He₂³⁺ along a magnetic field of 4.7e7 T

Nuclei of charges 2 and 2 are fixed on the z axis at −0.35 and 0.35, at distances r₁ and r₂ from the electron. In atomic units the nonrelativistic electron has H = ½(p + A)² − 100 − 2/r₁ − 2/r₂, with A = 100(−y, x, 0), so B = 200, and the lowest Landau level is at 0. In the 3D continuum, enclose E, the lowest level with L_z = −3.

Bounds, including those on constants and percentages, are rounded outwards (lower ones down, upper ones up), as are the least and greatest depths. Gaps and percentages come from the printed numbers.

A share 0.049 of p²/2 holds the united charge's level n = 4 at −0.5/0.049, and lowers the Landau level by 400(1 − √0.951) ≈ 9.92, so E ≥ −20.2.

The Landau level n costs 200n. Let Vₙ(z) be the attraction's element between levels 0 and n. A unit charge at the origin has V₀ = 10·[(15 − 18ζ² + 12ζ⁴ − 8ζ⁶)g + 30ζ − 16ζ³ + 8ζ⁵]/48, with ζ = 10·|z| and g = √π exp(ζ²) erfc ζ. That peaks at (5/16)√(100π) ≤ 5.54, where (Vₙ/V₀)² = 1/16, 9/640 and 5/1024 for n = 1, 2, 3, and falls as 1/|z| − 0.02/|z|³. On n ≥ 1, a computed matrix norm gives 1/r ≤ 0.43n√B, so the attraction uses at most 4·0.43/√200 ≤ 0.13 of those levels' cost. Completing the square on them puts E between the lowest levels of the 1D wells V₀ (of all the nuclei) and
  W = V₀ + Y/0.87,  Y = Σ Vₙχₙ over all n ≥ 1.
Freezing z gives χₙ = Vₙ/(200n), and Schur's test allows the smoothed χₙ = (200n + ½p_z²)⁻¹Vₙ. The table's Y is summed from unrounded Vₙ.
z | axial attraction | V₀ | V₁ | V₂ | frozen Y | smoothed Y
0 | 11.4 | 9.98 | 0.575 | 0.072 | 0.0017 | 0.0019
0.35 | ∞ | 13.8 | 2.82 | 1.3 | 0.046 | 0.039
0.4 | 42.7 | 13.2 | 2.46 | 1.1 | 0.034 | 0.031
0.45 | 22.5 | 11.9 | 1.80 | 0.64 | 0.017 | 0.017
0.55 | 12.2 | 9.40 | 0.849 | 0.19 | 0.0037 | 0.0042
0.75 | 6.82 | 6.28 | 0.226 | 0.022 | 2.6e-4 | 2.9e-4
1.35 | 3.18 | 3.13 | 0.0226 | 4.4e-4 | 2.5e-6 | 2.6e-6
4.35 | 0.926 | 0.925 | 5.03e-4 | 6.6e-7 | 1.3e-9 | 1.3e-9

The nodes of u″ = −q²u, q² = 2(depth + ε), count the levels below ε. Take ε = −10.7 with the frozen W's greatest depth in each step, and ε = −9.4 with V₀'s least. Start from u′(0) = 0, by symmetry, and carry q and u′/u unrounded.
z | greatest | q | final u′/u | least | q | final u′/u
0 to 0.11 | 10.5 | 0.632i | 0.0439 | 9.97 | 1.07 | −0.126
0.11 to 0.17 | 11.3 | 1.10 | −0.0281 | 10.4 | 1.41 | −0.248
0.17 to 0.23 | 12.3 | 1.79 | −0.221 | 11.2 | 1.90 | −0.472
0.23 to 0.28 | 13.3 | 2.28 | −0.488 | 12.2 | 2.37 | −0.772
0.28 to 0.36 | 13.9 | 2.53 | −1.05 | 13.2 | 2.76 | −1.48
0.36 to 0.42 | 13.9 | 2.53 | −1.53 | 12.6 | 2.53 | −2.05
0.42 to 0.48 | 12.8 | 2.05 | −1.97 | 11 | 1.79 | −2.56
0.48 to 0.54 | 11.2 | 1.00 | −2.30 | 9.6 | 0.632 | −3.06
0.54 to 0.63 | 9.63 | 1.46i | −2.65 | 7.86 | 1.75i | −3.83
0.63 to 0.77 | 7.88 | 2.37i | −2.95 | 6.05 | 2.59i | −6.03
Beyond 0.77 the depths 6.08 and 0 add a node if u′/u < −3.04 and −4.34. With 0 and 1 nodes in z > 0, −10.7 ≤ E ≤ −9.4.

With fine steps, and χ₁ to χ_N smoothed and used in the trial f(z)(|0⟩ + Σχₙ|n⟩):
N | lower | upper | gap/binding | seconds
0 | −10.151 | −10.133 | 0.18% | 0.5
1 | −10.1493 | −10.1448 | 0.044% | 0.4
3 | −10.1493 | −10.1459 | 0.034% | 0.5
10 | −10.1493 | −10.1460 | 0.033% | 0.4
Relative gaps use the electron's binding energy at the best upper bound, 10.146, or about 276 eV. The adiabatic approximation, which keeps V₀ alone, has its level between −10.1340 and −10.1335. So the fine steps account for a gap of at most 0.0050%, and that approximation misses between 0.11% and 0.16% of the binding. The binding energy is overstated 1.99 times by the shared kinetic energy.

The adiabatic state has ⟨V₀⟩ ≈ 11.1 and √⟨z²⟩ ≈ 0.369 (uncertified), and rms distance from the axis √(8/200) ≈ 0.200.

At spacing R the nuclei repel with 4/R:
R | E from | to | total from | to
0.175 | −13.335 | −13.324 | 9.522 | 9.534
0.35 | −12.289 | −12.282 | −0.861 | −0.853
0.525 | −11.154 | −11.149 | −3.535 | −3.529
0.7 | −10.150 | −10.146 | −4.436 | −4.431
1.05 | −8.677 | −8.673 | −4.868 | −4.863
1.4 | −7.788 | −7.784 | −4.931 | −4.926
2.8 | −6.681 | −6.677 | −5.253 | −5.248
These points don't bracket a minimum. A lone He⁺ with L_z = −3 has its lowest level between −5.949 and −5.947, below every total here.